Uncertainty principles compared for a Coulomb potential with a 1/r⁴ core in three dimensions

A particle in three dimensions has H = −∇² + V with V = 2/r⁴ − 4/r (ħ²/2m = 1). E₀ is its lowest energy. Find which inequalities for the kinetic energy T bound E₀, and how well.

Bounds are rounded outwards (lower ones down, upper ones up). Gaps and percentages come from the rounded numbers as printed.

The ground state has no node, so work among radial states. Here ∇²ψ = ψ″ + 2ψ′/r, with weight r².

The radial field r^q has divergence (q + 2)r^(q − 1), so Cauchy–Schwarz gives 4T⟨r^(2q)⟩ ≥ (q + 2)²⟨r^(q − 1)⟩². The power means ⟨r^k⟩^(1/k) grow with k.

Hardy, q = −1. T ≥ (1/4)⟨1/r²⟩, so H ≥ U = −4/r + 1/(4r²) + 2/r⁴, and
  r⁴(U + 755/338) = 755r⁴/338 − 4r³ + r²/4 + 2 = (r − 13/10)²(755r²/338 + 47r/26 + 47/40) + 57/4000 ≥ 0
gives E₀ ≥ −755/338 > −2.234.

Coulomb, q = 0. With s = 1/⟨1/r⟩, T ≥ 1/s², while ⟨1/r⟩ = 1/s and ⟨1/r⁴⟩ ≥ 1/s⁴. So ⟨H⟩ ≥ F = −4/s + 1/s² + 2/s⁴, and
  s⁴(F + 11/6) = 11s⁴/6 − 4s³ + s² + 2 = (11/6)(s² − 12s/11 − 1/2)² + (43/66)(s − 66/43)² + 7/1032 ≥ 0
gives E₀ ≥ −11/6 > −1.834.

Heisenberg, q = 1. With s = √⟨r²⟩, T ≥ 9/(4s²). But ⟨1/r⟩ ≥ 1/s points the wrong way for −4/r, so the minimum of −4/s + 9/(4s²) + 2/s⁴, about −1.338, is not shown to be a bound.

Upper bound. The mean energy of any trial state is at least E₀. Take ψ = φ = r^(5/2) e^(−3r/2), so that ψ′/φ = 5/(2r) − 3/2. Averaging over the normalized φ², ⟨rⁿ⁺¹⟩/⟨rⁿ⟩ = (n + 8)/3, so ⟨1/r⁴⟩ = 27/280, ⟨1/r²⟩ = 3/14 and ⟨1/r⟩ = 3/7. Then
  kinetic = ⟨9/4 − 15/(2r) + 25/(4r²)⟩ = 9/4 − 45/14 + 75/56 = 3/8
  potential = ⟨−4/r + 2/r⁴⟩ = −12/7 + 27/140 = −213/140
and E₀ ≤ 3/8 − 213/140 = −321/280 < −1.146.

So −1.834 ≤ E₀ ≤ −1.146, a gap of 59% of the binding energy. Numerically (uncertified) E₀ ≈ −1.1687. On the same scale the lower bounds −2.234 and −1.834 miss it by 91% and 57%, and the upper by 1.9%.